Exactly solvable pieces for the spin-1 Heisenberg model on the diamond-decorated triangular lattice, J = (1, 3/4)

Spins 1 sit on the infinite triangular lattice with every bond replaced by a bonded pair of sites, each joined to both its ends. Its 2D cell has seven sites (A, B1 to B6), and B1(1,−1) is B1 shifted by (1,−1) cells. Each cell's 15 bonds form two symmetry classes:
class 1, J₁ = 1: A–B1, A–B1(1,−1), A–B2, A–B2(1,−1), A–B3, A–B3(−1,0), A–B4, A–B4(−1,0), A–B5, A–B5(0,1), A–B6, A–B6(0,1) (making a connected net)
class 2, J₂ = 3/4: B1–B2, B3–B4, B5–B6 (making dimers)
H = Σ J Sᵢ·Sⱼ counts each bond once, with ħ = 1. Bound the ground-state energy per site, e.

Decimal bounds are rounded outwards (lower ones down, upper ones up). Gaps and percentages come from the printed numbers.

Let cₖ be the mean of ⟨S·S⟩ over class k. The classes have 12/7 and 3/7 bonds per site, so e = (12/7)c₁ + (9/28)c₂. An operator inequality on a small piece, averaged over its symmetry copies, constrains c₁ and c₂ in any state. Minimizing e under such constraints gives a lower bound. A piece's sites are numbered as listed, and a sum of spins shares its letter with its quantum number.

Single bonds allow −2 ≤ c₁, c₂ ≤ 1, so e ≥ −57/14, with the optimum c = (−2, −2).

Stars.
(a) On the three-arm star {B1, A, B2, A(−1,1)}, K = S₂+S₃+S₄ and T = S₁+K give S₁·K = (1/2)T(T+1) − (1/2)K(K+1) − 1, with minimum −4 at (K, T) = (3, 2) (next −3 at (2, 1), then −2 at (1, 0)). Its bonds 1–2, 1–4 (class 1) and 1–3 (class 2) give 2c₁ + c₂ ≥ −4, which the last optimum's −6 violates.
(b) On the twelve-arm star {A, B1, B2, B3, B4, B5, B6, B3(−1,0), B4(−1,0), B5(0,1), B6(0,1), B1(1,−1), B2(1,−1)}, K = S₂+…+S₁₃ and T = S₁+K give S₁·K = (1/2)T(T+1) − (1/2)K(K+1) − 1, with minimum −13 at (K, T) = (12, 11) (next −12 at (11, 10), then −11 at (10, 9)). Its twelve bonds of class 1 give 12c₁ ≥ −13, which the last optimum's −24 violates.
By (a) and (b), e = (9/28)(2c₁ + c₂) + (5/56)(12c₁) ≥ −9/7 − 65/56 = −137/56, now at c = (−13/12, −11/6).

Simplices.
(c) On the triangle {A, B1, B2}, T = S₁+S₂+S₃ gives S₁·S₂ + S₁·S₃ + S₂·S₃ = (1/2)T(T+1) − 3, with minimum −3 at T = 0 (next −2 at 1, then 0 at 2). Its bonds 1–2, 1–3 (class 1) and 2–3 (class 2) give 2c₁ + c₂ ≥ −3, which the last optimum's −4 violates.
By (b) and (c), e = (5/56)(12c₁) + (9/28)(2c₁ + c₂) ≥ −65/56 − 27/28 = −17/8, now at c = (−13/12, −5/6).

Complete multipartite pieces.
(d) On the square {A, A(1,0), B3, B4} (opposite corners first), K = S₁+S₂, L = S₃+S₄ and T = K+L give K·L = (1/2)T(T+1) − (1/2)L(L+1) − (1/2)K(K+1), with minimum −6 at (K, L, T) = (2, 2, 0) (next −5 at (2, 2, 1)). Its four bonds of class 1 give 4c₁ ≥ −6, which the last optimum's −13/3 satisfies.
They gain nothing, as c = (−13/12, −5/6) still satisfies the one inequality kept for these pieces.

Pieces with weighted inner bonds.
(e) On the bow tie {A, B1, B2, B3, B4}, K = S₂+S₃, L = S₄+S₅, M = K+L and T = S₁+M give 2S₁·M + S₄·S₅ + S₂·S₃ = T(T+1) − M(M+1) + (1/2)L(L+1) + (1/2)K(K+1) − 6, with minimum −8 at (K, L, M, T) = (1, 1, 2, 1), (1, 2, 3, 2) and (2, 2, 4, 3) (next −7 at (0, 1, 1, 0) and (0, 2, 2, 1)), up to swapping like groups of sites. Its bonds 1–2, 1–3, 1–4, 1–5 (class 1) and 2–3, 4–5 (class 2), counted with their weights, give 8c₁ + 2c₂ ≥ −8, which the last optimum's −31/3 violates.
By (b) and (e), e = (1/28)(12c₁) + (9/56)(8c₁ + 2c₂) ≥ −13/28 − 9/7 = −7/4, now at c = (−13/12, 1/3).

Trial states give upper bounds.
Put B1, B2, B3, B4, B5 and B6 down and A up in every cell. Then 12 of 12 and 0 of 3 bonds are antiparallel, so c = (−1, 1) and e ≤ −39/28 < −1.3928.
On each antiparallel bond, with i up and j down, now apply exp(−2iθ SˣᵢSʸⱼ), and write s = sin θ, u = cos θ. These gates commute, and a partner of spin S shortens a site's mean spin by u^(2S). Summing 2S over a site's partners gives m = 24 (A) and 4 (B1, B2, B3, B4, B5, B6). With g = uᵐ⁻¹, a gated bond's ⟨S·S⟩ is multiplied by gᵢgⱼ + s(gᵢ + gⱼ), and any other's by u^(2S) for each partner that its ends don't share:
  c₁ = −u²⁶ − su³ − su²³
  c₂ = 1
At s = 0.07, c ≈ (−1.0738, 1) and e ≤ −1.5193.

Each row keeps the pieces above it, except in the last column. Gaps run from the exact fractions above to the −1.5193 of the gated state, relative to its magnitude.
pieces added | inequalities kept for these pieces (the strongest for each left side) | e ≥ | gap | e ≥ from these and single bonds
single bonds | 4 | −4.0715 | 168% | −4.0715
stars | 3 | −2.4465 | 61% | −2.4465
simplices | 1 | −2.1250 | 40% | −3.1072
complete multipartite pieces | 1 | −2.1250 | 40% | −3.2143
pieces with weighted inner bonds | 20 | −1.7500 | 15% | −1.8215
The last column also rests on:
  for simplices, e = (15/14)c₁ + (9/28)(2c₁ + c₂) ≥ −15/7 − 27/28 = −87/28
  for complete multipartite pieces, e = (9/28)c₂ + (3/7)(4c₁) ≥ −9/14 − 18/7 = −45/14
  for pieces with weighted inner bonds, e = (3/28)(−c₂) + (3/14)(8c₁ + 2c₂) ≥ −3/28 − 12/7 = −51/28
Of the inequalities kept in all rows together, 20 aren't printed above, as no bound in the table needs them.

So −1.7500 ≤ e ≤ −1.5193. The gated state leaves slack 0.1144 in (b) and 1.4096 in (e). Multiplied by 1/28 and 9/56, that is 2% and 98% of the gap of 0.2307. With e ≤ −1.5193, the inequalities above force −1.084 ≤ c₁ ≤ −0.545; c₂ ≥ −1.820.

Varying J₂ alone also uses:
  4c₁ + 3c₂ ≥ −6, from weights 3 (3–4) and 1 (1–3, 1–4, 2–3, 2–4) on the braced square {A, A(1,0), B3, B4}
The bound is then a broken line:
J₂ | optimal c | e ≥
0 to 1 | (−13/12, 1/3) | −13/7 + (1/7)J₂
1 to 2 | (−3/4, −1) | −9/7 − (3/7)J₂